Stability against breakup of charges (+1, −1, −2, +3, −1) of masses (5, 3, 2, 1, 1) in a plane

Five point charges move in a continuous plane, with H = Σ pᵢ²/2mᵢ + Σᵢ<ⱼ qᵢqⱼ/rᵢⱼ and ħ = 1. Particles 1 to 5 have charges +1, −1, −2, +3, −1 and masses 5, 3, 2, 1, 1. E is the bottom of the spectrum, at zero total momentum. Labels such as 12 name groups of particles. Is there a bound state, and by how much?

All bounds are rounded outwards (lower ones down, upper ones up), with T rounded up. Percentages come from the printed numbers and, except the first trial function's, are rounded down.

By the HVZ theorem the continuum starts at the lowest breakup into two fragments. A trial energy proves binding only against lower bounds on those. A fragment with no attraction counts as 0, and a pair with attraction −g/r and ν = 1/mᵢ + 1/mⱼ has −2g²/ν. Triples are bounded below by a verified local energy (Barta) or by their pairs, and quadruples by a splitting into triples. Upper bounds come from Gaussians or from their own breakups. Rounded outwards:
12: g = 1, ν = 8/15, energy −3.75
13: g = 2, ν = 0.7, energy [−11.429, −11.428]
15: g = 1, ν = 1.2, energy [−1.667, −1.666]
24: g = 3, ν = 4/3, energy −13.5
34: g = 6, ν = 1.5, energy −48
45: g = 3, ν = 2, energy −9
123: [−11.450, −11.428], not shown to be below its pair 13
124: [−13.522, −13.500], not shown to be below its pair 24
125: [−3.760, −3.750], not shown to be below its pair 12
134: [−48.100, −48.000], not shown to be below its pair 34
135: [−11.451, −11.428], not shown to be below its pair 13
145: [−9.014, −9.000], not shown to be below its pair 45
234: [−52.148, −51.843], at least 8.0% below its pair 34
245: [−19.567, −19.498], at least 44% below its pair 24
345: [−50.047, −49.767], at least 3.6% below its pair 34
1234: [−56.144, −52.745]
1235: [−11.449, −11.428]
1245: [−19.766, −19.498]
1345: [−51.678, −50.076]
2345: [−52.927, −51.846]

The breakups are:
fragments | their charges | energy
345 + 12 | 0, 0 | [−53.797, −53.517]
234 + 15 | 0, 0 | [−53.815, −53.509]
1234 + 5 | +1, −1 | [−56.144, −52.745]
2345 + 1 | −1, +1 | [−52.927, −51.846]
125 + 34 | −1, +1 | [−51.760, −51.750]
1345 + 2 | +1, −1 | [−51.678, −50.076]
134 + 25 | +2, −2 | [−48.100, −48.000]
245 + 13 | +1, −1 | [−30.996, −30.926]
135 + 24 | −2, +2 | [−24.951, −24.928]
123 + 45 | −2, +2 | [−20.450, −20.428]
1245 + 3 | +2, −2 | [−19.766, −19.498]
124 + 35 | +3, −3 | [−13.522, −13.500]
1235 + 4 | −3, +3 | [−11.449, −11.428]
145 + 23 | +3, −3 | [−9.014, −9.000]
235 + 14 | −4, +4 | 0
The threshold is in [−56.144, −53.517]. If the lowest breakup has oppositely charged fragments, their 1/r tail binds them. So it's enough to get below the breakups whose fragments aren't oppositely charged, which lie at or above −53.815 (234 + 15).

A first trial function is exp(−Σ aᵢⱼrᵢⱼ²), with a₁₂ = 5.5, a₁₃ = 0.086, a₁₅ = 0.062, a₂₄ = 0.054, a₃₄ = 25, a₄₅ = 0.39 and the rest zero. Its kinetic energy is Σaν ≈ (5.5 × 8/15 + 0.086 × 0.7 + 0.062 × 1.2 + 0.054 × 4/3 + 25 × 1.5 + 0.39 × 2) ≈ 41.4. Each ⟨1/r⟩ is √(2π/Ω), where Ω is the pair's resistance in a network of conductances aᵢⱼ: Ω₁₂ = 0.1805, Ω₁₃ = 5.194, Ω₁₄ = 5.190, Ω₁₅ = 6.076, Ω₂₃ = 5.274, Ω₂₄ = 5.270, Ω₂₅ = 6.170, Ω₃₄ = 0.03992, Ω₃₅ = 2.345, Ω₄₅ = 2.310. The potential energy is −5.900 − 2 × 1.100 + 3 × 1.100 − 1.017 + 2 × 1.091 − 3 × 1.092 + 1.009 − 6 × 12.55 + 2 × 1.637 − 3 × 1.649 ≈ −82.9. The total, about −41.5, is 26% short of −56.144.

Sums of such Gaussians, with every aᵢⱼ locally optimized as a random search adds terms, under a growing cap on their widths, give in ball arithmetic the upper bounds U. Margins are relative, and rounded down.
Gaussians | U | margin below −56.144 | below −53.517 (no proof) | seconds
1 | −41.7 | −25.8% | −22.1% | 0.2
4 | −51.9 | −7.56% | −3.03% | 0.4
12 | −53.1 | −5.43% | −0.780% | 1.1
35 | −53.463 | −4.78% | −0.101% | 2.1
100 | −54.683 | −2.61% | 2.17% | 4.9
300 | −54.767 | −2.46% | 2.33% | 26

U first passes −53.815 with 100 Gaussians, so the system is bound. But U doesn't get below −56.144, so no least binding energy is proved. A separate splitting of H into triples gives E ≥ −61.12, so the binding energy is at most 7.61.

In the last trial state (⟨1/r⟩ is rounded so as to raise the energy, and ⟨r⟩ is uncertified):
pairs | qᵢqⱼ | ⟨1/r⟩ | ⟨r⟩ | ⟨r⟩ of the pair alone
12 | −1 | 6.1744 | 0.330 | 0.267
13 | −2 | 4.3567 | 0.439 | 0.175
14 | +3 | 3.5361 | 0.452 | –
15 | −1 | 3.1721 | 0.592 | 0.600
23 | +2 | 4.8109 | 0.363 | –
24 | −3 | 5.8528 | 0.358 | 0.222
25 | +1 | 2.5345 | 0.646 | –
34 | −6 | 15.454 | 0.131 | 0.125
35 | +2 | 2.9539 | 0.600 | –
45 | −3 | 3.2878 | 0.597 | 0.333
Its potential energy is thus V ≤ −109.53, and its kinetic energy is found to be T ≤ 6.5820/m₁ + 8.3993/m₂ + 32.210/m₃ + 32.700/m₄ + 1.8474/m₅. For other masses the same state, best dilated, gives E ≤ −V²/(4T). That proves binding if it's below each breakup whose fragments don't have opposite charges, since a 1/r tail binds any that do. For a fragment of three or more, lighter particles keep the lower bound, and ones f times as heavy at worst multiply it by f. For example:
change | T | E ≤ | those breakups ≥ | verdict
m₁ × 0.8 | 55.098 | −54.43 | −53.75 (15 + 234) | bound
m₁ × 1.25 | 54.506 | −55.02 | −54.11 (12 + 345) | bound
m₂ × 0.8 | 55.469 | −54.06 | −53.82 (15 + 234) | bound
m₂ × 1.25 | 54.209 | −55.32 | −66.86 (15 + 234) | undecided
m₃ × 0.8 | 58.795 | −51.01 | −53.82 (15 + 234) | undecided
m₃ × 1.25 | 51.548 | −58.18 | −66.86 (15 + 234) | undecided
m₄ × 0.8 | 62.944 | −47.64 | −53.82 (15 + 234) | undecided
m₄ × 1.25 | 48.229 | −62.18 | −66.86 (15 + 234) | undecided
m₅ × 0.8 | 55.231 | −54.30 | −53.80 (12 + 345) | bound
m₅ × 1.25 | 54.400 | −55.13 | −66.31 (12 + 345) | undecided